The scattering length of the Woods–Saxon potential of radius 12 in the s wave, bounded by its Born series

In the continuum in three dimensions, H = −∇² + g v(r) (ħ = 1, mass ½), with v(r) = 1/(1 + e^(r − 12)). At zero energy and ℓ = 0 the radial function R approaches 1 − a/r. How tightly do N Born terms confine a at g = −0.0136 and g = 0.4, and what changes with ℓ = 1?

Bounds are rounded outwards (lower ones down, upper ones up), as is the limit on the eigenvalues x, but coefficients in formulas go to the nearest. Percentages, except shares of μ, come from the printed numbers.

In the Born series a = m₀g − m₁g² + m₂g³ − …, each order inserts v and the zero-energy Green function 1/max(r, s) once more. Piecewise Taylor polynomials enclose these nested integrals in 0.9 s:

m₀ = ∫ r² v dr ≈ 615.4784
m₁ ≈ 35396.54, m₂ ≈ 2075245, m₃ ≈ 1.218804×10⁸, m₄ ≈ 7.159448×10⁹, m₅ ≈ 4.205663×10¹¹, m₆ ≈ 2.470532×10¹³

These are moments of a positive measure μ on the eigenvalues x of the Birman–Schwinger kernel K = √v (−∇²)⁻¹ √v, and a = ∫ g dμ/(1 + gx). Here Tr K ≈ 73.645 and Tr K² ≈ 3506.1, which exceeds each x², so 0 < x < 1/0.0168. For g > −0.0168, Jensen's inequality for dμ shows that 615.478g/(1 + 57.5106g) is below a for repulsion and above it for attraction. For x dμ it gives a ≤ 615.478g − 35396.5g²/(1 + 58.6285g). For (1 − 0.0168x)dμ, whose mean is (m₁ − 0.0168m₂)/(m₀ − 0.0168m₁) ≈ 25.5771, it gives a ≥ 36.5007g/(1 + 25.5771g) + 578.978g/(1 + 1250g/21). With m₀m₂ − m₁² ≈ 2.4353×10⁷, m₀m₃ − m₁m₂ ≈ 1.5582×10⁹ and m₁m₃ − m₂² ≈ 7.5019×10⁹, the two-point Gauss rule sharpens the first formula to (615.478g + 3984.69g²)/(1 + 63.9847g + 308.043g²). Decimals are shown rounded, while these formulas, the Born sums and the bounds use unrounded ones. The tables use such rules for N moments, fixing nodes at the ends of the range as needed (Radau, Lobatto), and gaps are relative to a as found by direct integration.

At g = −0.0136 the sector has no bound state, since 0.0136 < 0.0168:
N | Born sum | lower | upper | gap
1 | −8.371 | −44.0 | −8.3 | 87%
2 | −14.92 | −42.8 | −38.4 | 11%
3 | −20.14 | −42.2 | −40.67 | 3.7%
4 | −24.31 | −41.32 | −40.8682 | 1.1%
5 | −27.64 | −40.884 | −40.871342 | 0.031%
6 | −30.30 | −40.87174 | −40.87141980 | 0.00078%
Direct integration (uncertified) gives −40.87142055, so the four-term sum misses by 41% and the Gauss rule by 0.0079%.

At g = 0.4 the series diverges, its radius being below m₀/m₁ ≈ 0.01739:
N | Born sum | lower | upper | gap
1 | 246.2 | 9.9 | 247 | 2000%
2 | −5417 | 10.2 | 18.0 | 66%
3 | 127400 | 10.6 | 14.6 | 34%
4 | −2993000 | 11.64 | 14.2 | 22%
5 | 7.032×10⁷ | 11.66 | 12.01 | 2.9%
6 | −1.652×10⁹ | 11.865 | 12.00 | 1.1%
7 | 3.882×10¹⁰ | 11.866 | 11.8846 | 0.16%
Direct integration (uncertified) gives 11.8804, so the upper bound has 91% of the slack at N = 4.

With ℓ = 1, R approaches r − a/r²:
m₀ = ∫ r⁴ v dr/3 ≈ 20560.56
m₁ ≈ 257910.8, m₂ ≈ 3596196, m₃ ≈ 5.108092×10⁷
Now Tr K ≈ 24.548 and Tr K² ≈ 223.07, so 0 < x < 1/0.066. For g > −0.066, 5739.82g/(1 + 5.81101g) + 14820.7g/(1 + 500g/33) ≤ a ≤ 20560.6g − 257911g²/(1 + 13.9436g). At g = −0.0136 that is −338.636 ≤ a ≤ −338.489, around the integrated −338.54105, a gap of 0.043% instead of 3.7%. The Gauss rule (20560.6g + 82155.4g²)/(1 + 16.5397g + 32.5663g²) gives a ≤ −338.54035. Numerically, the largest x is 1/0.07001 instead of 1/0.01702, and its share of μ 85% instead of 98%.